The vertical singlet–triplet gap of HAlSe, by partitioning

HAlSe is linear, in the order H–Al–Se along z. It has Al–H = 1.57 Å and Al–Se = 2.13 Å. Ĥ is the Coulomb Hamiltonian of 10 electrons (38 more are frozen) in 9 orbitals: 10σ² 11σ² 12σ² 5π⁴ of Hartree–Fock (RHF) in cc-pVDZ, and the 4 virtual combinations closest to the STO-3G space. Its rounded integrals define a finite-basis problem, not the continuum one. Energies are in mEh, with totals counted from E(RHF) = −2642.340 Eh. The Fock levels are 10σ −840 (86% on Se), 11σ −559 (51% on H), 12σ −408 (64% on Se), 5π −328 (87% on Se), 6π 172 (86% on Al), 13σ 196 (51% on Al) and 14σ 612 (65% on Al). Percentages are uncertified weights of orbitals on atoms and, below, of vectors in excitations i → a of the RHF determinant (only the largest are listed). The active orbitals are then relaxed to minimize the mean energy of the two states below (CASSCF), and keep their names.

Bound G = E(triplet) − E(singlet) between the lowest states of each spin in these orbitals (labels in C₂v), from growing sets of perturbatively selected configurations. Bounds are rounded outwards. Widths are taken from the printed bounds; other table entries, intermediate steps and diagnostics use unrounded values.

As an exception, the bounds on G come from the printed bounds on the two energies. The Ritz bound U is rounded up.

Each set starts from the heaviest configuration in its spin's lowest state, as found by an untimed diagonalization. The kept configurations give a Ritz bound U, with residual r. Replacing Ĥ's block among the others by anything smaller gives a lower bound, as a small Schur complement. Two choices are a flat floor q, and a scaled diagonal U + κ(D − U), with D each configuration's mean energy. The best q and κ are found from that whole block, and proved by Cholesky factorizations. For small r, the scaled bound is usually about U − e₂/κ, where e₂ = Σr²/(D − U) is the second-order correction.

The singlet (1436 ¹A₁ states) starts from RHF's occupations. Its largest second-order terms are 23.3 (5π² → 6π²), 16.4 (12σ 5π → 6π 13σ) and 6.24 (12σ 5π → 6π 14σ). With a residual norm of 259.23 and q = 109, the flat bound is 56.48 − √(52.52² + 259.23²) ≈ −208.1.
kept | ms | U | ‖r‖ | q | flat bound | e₂ | κ | scaled bound | state that limits κ
1 | 1500 | 4.0 | 259 | 109 | −208.1 | 76.1 | 0.31 | −148.4 | 75% 5π → 6π
6 | 1500 | −16.7 | 216 | 111 | −178.8 | 43.1 | 0.35 | −112.9 | 73% 5π → 6π
26 | 1300 | −48.4 | 143 | 359 | −105.3 | 14.1 | 0.55 | −76.7 | 17% 12σ² 5π² → 6π² 13σ²
105 | 1100 | −60.1 | 72.0 | 403 | −74.7 | 2.77 | 0.59 | −65.3 | 25% 5π³ → 6π 13σ²
262 | 1300 | −62.50 | 35.1 | 416 | −65.60 | 0.544 | 0.60 | −63.48 | 25% 5π³ → 6π 13σ²
646 | 2300 | −63.023 | 11.0 | 839 | −63.173 | 0.0452 | 0.68 | −63.094 | 17% 10σ 5π² → 6π² 13σ
With 262 kept, the scaled bound is 0.41 under the uncertified −63.070, and the flat one 2.5. Plain U − e₂ is no bound: with 6 kept it gives −59.8, above that −63.070.

The triplet (1880 ³A₁ states) starts from 5π → 6π. Its largest second-order terms are 14.7 (5π² → 6π²), 12.4 (12σ 5π → 6π 13σ) and 7.96 (12σ 5π² → 6π² 13σ). With a residual norm of 254.52 and q = 181, the flat bound is 156.84 − √(24.16² + 254.52²) ≈ −98.9.
kept | ms | U | ‖r‖ | q | flat bound | e₂ | κ | scaled bound | state that limits κ
1 | 4100 | 132.7 | 255 | 181 | −98.9 | 80.8 | 0.26 | −30.5 | 55% 5π → 6π
7 | 4500 | 112.5 | 214 | 181 | −78.3 | 42.8 | 0.31 | 5.4 | 41% 12σ → 13σ
31 | 4200 | 92.8 | 177 | 225 | −40.2 | 24.8 | 0.39 | 34.8 | 62% 12σ → 13σ
113 | 3800 | 69.2 | 82.8 | 487 | 48.9 | 4.04 | 0.57 | 61.1 | 28% 12σ 5π → 6π 13σ
330 | 3500 | 65.8 | 42.4 | 501 | 60.1 | 0.925 | 0.63 | 64.1 | 17% 12σ 5π³ → 6π³ 13σ
846 | 5900 | 64.85 | 13.2 | 661 | 64.51 | 0.0732 | 0.66 | 64.72 | 38% 12σ 5π² → 6π² 13σ
With 330 kept, the scaled bound is 0.67 under the uncertified 64.768, and the flat one 4.7. Plain U − e₂ is no bound: with 7 kept it gives 69.7, above that 64.768. Ignoring the signs outside the kept 330, as Gershgorin's discs do, would cut κ from 0.63 to −0.29.

Factorizations show that no other symmetry of either spin in this space falls below its bound. Row by row, with the better lower bound, G lies in [−34.5, 281.1], [22.1, 225.4], [83.2, 169.5], [121.2, 134.5], [126.60, 129.28] and [127.743, 127.944]. The last is [3.4760, 3.4816] eV, with a width of 0.16% of the uncertified |G| = 127.8 mEh. In this space the singlet is lower, as row 2 is the first to show.

Varying Al–Se, with new orbitals and about 45% kept:
Al–Se | singlet | energy | triplet | energy | G
1.90 Å | ¹A₁, 94% RHF's occupations | [−25.154, −25.105] | ³A₁, 93% 5π → 6π | [135.133, 135.230] | [160.238, 160.384]
2.13 Å | ¹A₁, 92% RHF's occupations | [−63.094, −63.023] | ³A₁, 92% 5π → 6π | [64.72, 64.85] | [127.743, 127.944]
2.50 Å | ¹A₁, 88% RHF's occupations | [−37.230, −37.132] | ³B₁, 90% 5π → 13σ | [56.76, 56.89] | [93.892, 94.120]
2.90 Å | ¹A₁, 77% RHF's occupations | [17.815, 17.873] | ³B₁, 90% 5π → 13σ | [55.268, 55.324] | [37.395, 37.509]
3.40 Å | ¹A₁, 73% RHF's occupations | [72.562, 72.577] | ³B₁, 91% 5π → 13σ | [55.083, 55.090] | [−17.494, −17.472]

So G falls at each step from 1.90 Å to 3.40 Å, and it has opposite signs at 2.90 Å and 3.40 Å.